Kerr modes with frequency doubling on an infinite chain of corner-sharing squares

The a are boson annihilation operators, with no limit on the numbers n = a†a. H is the sum of h over all shifts of the site numbers by multiples of 3. Enclose the ground-state energy per cell, e₀, for
  (a) h = 2a₁†a₁ + a₂†a₂ + a₃†a₃ + 3a₁†²a₁² + 2a₂†²a₂² + 2a₃†²a₃² − (2a₂†²a₁ + 2a₃†²a₁ + 6a₄†²a₂ + 6a₄†²a₃ + h.c.)
  (b) h = 6a₁†a₁ − 8a₂†a₂ − 8a₃†a₃ + 3a₁†²a₁² + 3a₂†²a₂² + 3a₃†²a₃² − (3a₂†²a₁ + 3a₃†²a₁ + 3a₄†²a₂ + 3a₄†²a₃ + h.c.)
  (c) h = 2a₁†a₁ − 4a₂†a₂ − 4a₃†a₃ + 2a₁†²a₁² + 2a₂†²a₂² + a₃†²a₃² − (a₂†²a₁ + 2a₃†²a₁ + 2a₄†²a₂ + 2a₄†²a₃ + h.c.)
  (d) h = −8a₁†a₁ − 2a₂†a₂ − 2a₃†a₃ + 2a₁†²a₁² + a₂†²a₂² + 2a₃†²a₃² − (2a₂†²a₁ + 2a₃†²a₁ + 4a₄†²a₂ + 4a₄†²a₃ + h.c.)

(a) With |A|² = A†A, put each term that changes the n's into a square:
  (1/2)|4a₁ − a₂²|² = 8a₁†a₁ + (1/2)a₂†²a₂² − (2a₂†²a₁ + h.c.)
  (2/3)|3a₁ − a₃²|² = 6a₁†a₁ + (2/3)a₃†²a₃² − (2a₃†²a₁ + h.c.)
  |6a₂ − a₄²|² = 36a₂†a₂ + a₄†²a₄² − (6a₄†²a₂ + h.c.)
  (3/2)|4a₃ − a₄²|² = 24a₃†a₃ + (3/2)a₄†²a₄² − (6a₄†²a₃ + h.c.)
Since a†²a² = n(n − 1), what is left, up to shifts, is a function of each whole number n:
  (1/2)n₁(n₁ − 1) − 12n₁ ≥ −78, at n₁ = 12
  (3/2)n₂(n₂ − 1) − 35n₂ ≥ −222, at n₂ = 12
  (4/3)n₃(n₃ − 1) − 23n₃ ≥ −111, at n₃ = 9
The squares are nonnegative, so adding all this gives e₀ ≥ −411.

For an upper bound, take coherent states with α = (3.8, 3.2, 3.2) in every cell, which replace each a and a† by its α. Then ⟨h⟩ = 2·14.44 + 10.24 + 10.24 + 3·208.5136 + 2·104.8576 + 2·104.8576 − 4·38.912 − 4·38.912 − 12·46.208 − 12·46.208 = −325.9568.

Hence −411 ≤ e₀ ≤ −325.9568, a gap of 26% of the trial energy's depth below the vacuum (at 0).

(b) Take
  (3/2)|2a₁ − a₂²|² = 6a₁†a₁ + (3/2)a₂†²a₂² − (3a₂†²a₁ + h.c.)
  (3/2)|2a₁ − a₃²|² = 6a₁†a₁ + (3/2)a₃†²a₃² − (3a₃†²a₁ + h.c.)
  (3/2)|2a₂ − a₄²|² = 6a₂†a₂ + (3/2)a₄†²a₄² − (3a₄†²a₂ + h.c.)
  |3a₃ − a₄²|² = 9a₃†a₃ + a₄†²a₄² − (3a₄†²a₃ + h.c.)
What is left, up to shifts, is
  (1/2)n₁(n₁ − 1) − 6n₁ ≥ −21, at n₁ = 6
  (3/2)n₂(n₂ − 1) − 14n₂ ≥ −40, at n₂ = 5
  (3/2)n₃(n₃ − 1) − 17n₃ ≥ −57, at n₃ = 6
So e₀ ≥ −118.

For an upper bound, take coherent states with α = (2.4, 2.2, 2.2) in every cell. Then ⟨h⟩ = 6·5.76 − 8·4.84 − 8·4.84 + 3·33.1776 + 3·23.4256 + 3·23.4256 − 6·11.616 − 6·11.616 − 6·12.672 − 6·12.672 = −94.2496.

Hence −118 ≤ e₀ ≤ −94.2496, a gap of 25% of the trial energy's depth below the vacuum (at 0).

(c) Take
  (1/12)|4a₁ − 3a₂²|² = (4/3)a₁†a₁ + (3/4)a₂†²a₂² − (a₂†²a₁ + h.c.)
  (2/3)|3a₁ − a₃²|² = 6a₁†a₁ + (2/3)a₃†²a₃² − (2a₃†²a₁ + h.c.)
  (2/3)|3a₂ − a₄²|² = 6a₂†a₂ + (2/3)a₄†²a₄² − (2a₄†²a₂ + h.c.)
  |2a₃ − a₄²|² = 4a₃†a₃ + a₄†²a₄² − (2a₄†²a₃ + h.c.)
What is left, up to shifts, is
  (1/3)n₁(n₁ − 1) − (16/3)n₁ ≥ −24, at n₁ = 8
  (5/4)n₂(n₂ − 1) − 10n₂ ≥ −25, at n₂ = 4
  (1/3)n₃(n₃ − 1) − 8n₃ ≥ −52, at n₃ = 12
So e₀ ≥ −101.

For an upper bound, take coherent states with α = (2.5, 2, 3) in every cell. Then ⟨h⟩ = 2·6.25 − 4·4 − 4·9 + 2·39.0625 + 2·16 + 81 − 2·10 − 4·22.5 − 4·12.5 − 4·18.75 = −83.375.

Hence −101 ≤ e₀ ≤ −83.375, a gap of 21% of the trial energy's depth below the vacuum (at 0).

(d) Take
  (1/2)|4a₁ − a₂²|² = 8a₁†a₁ + (1/2)a₂†²a₂² − (2a₂†²a₁ + h.c.)
  |2a₁ − a₃²|² = 4a₁†a₁ + a₃†²a₃² − (2a₃†²a₁ + h.c.)
  |4a₂ − a₄²|² = 16a₂†a₂ + a₄†²a₄² − (4a₄†²a₂ + h.c.)
  (2/3)|6a₃ − a₄²|² = 24a₃†a₃ + (2/3)a₄†²a₄² − (4a₄†²a₃ + h.c.)
What is left, up to shifts, is
  (1/3)n₁(n₁ − 1) − 20n₁ ≥ −310, at n₁ = 30
  (1/2)n₂(n₂ − 1) − 18n₂ ≥ −171, at n₂ = 18
  n₃(n₃ − 1) − 26n₃ ≥ −182, at n₃ = 13
So e₀ ≥ −663.

For an upper bound, take coherent states with α = (4.5, 4.5, 3.5) in every cell. Then ⟨h⟩ = −8·20.25 − 2·20.25 − 2·12.25 + 2·410.0625 + 410.0625 + 2·150.0625 − 4·91.125 − 4·55.125 − 8·91.125 − 8·70.875 = −577.6875.

Hence −663 ≤ e₀ ≤ −577.6875, a gap of 15% of the trial energy's depth below the vacuum (at 0).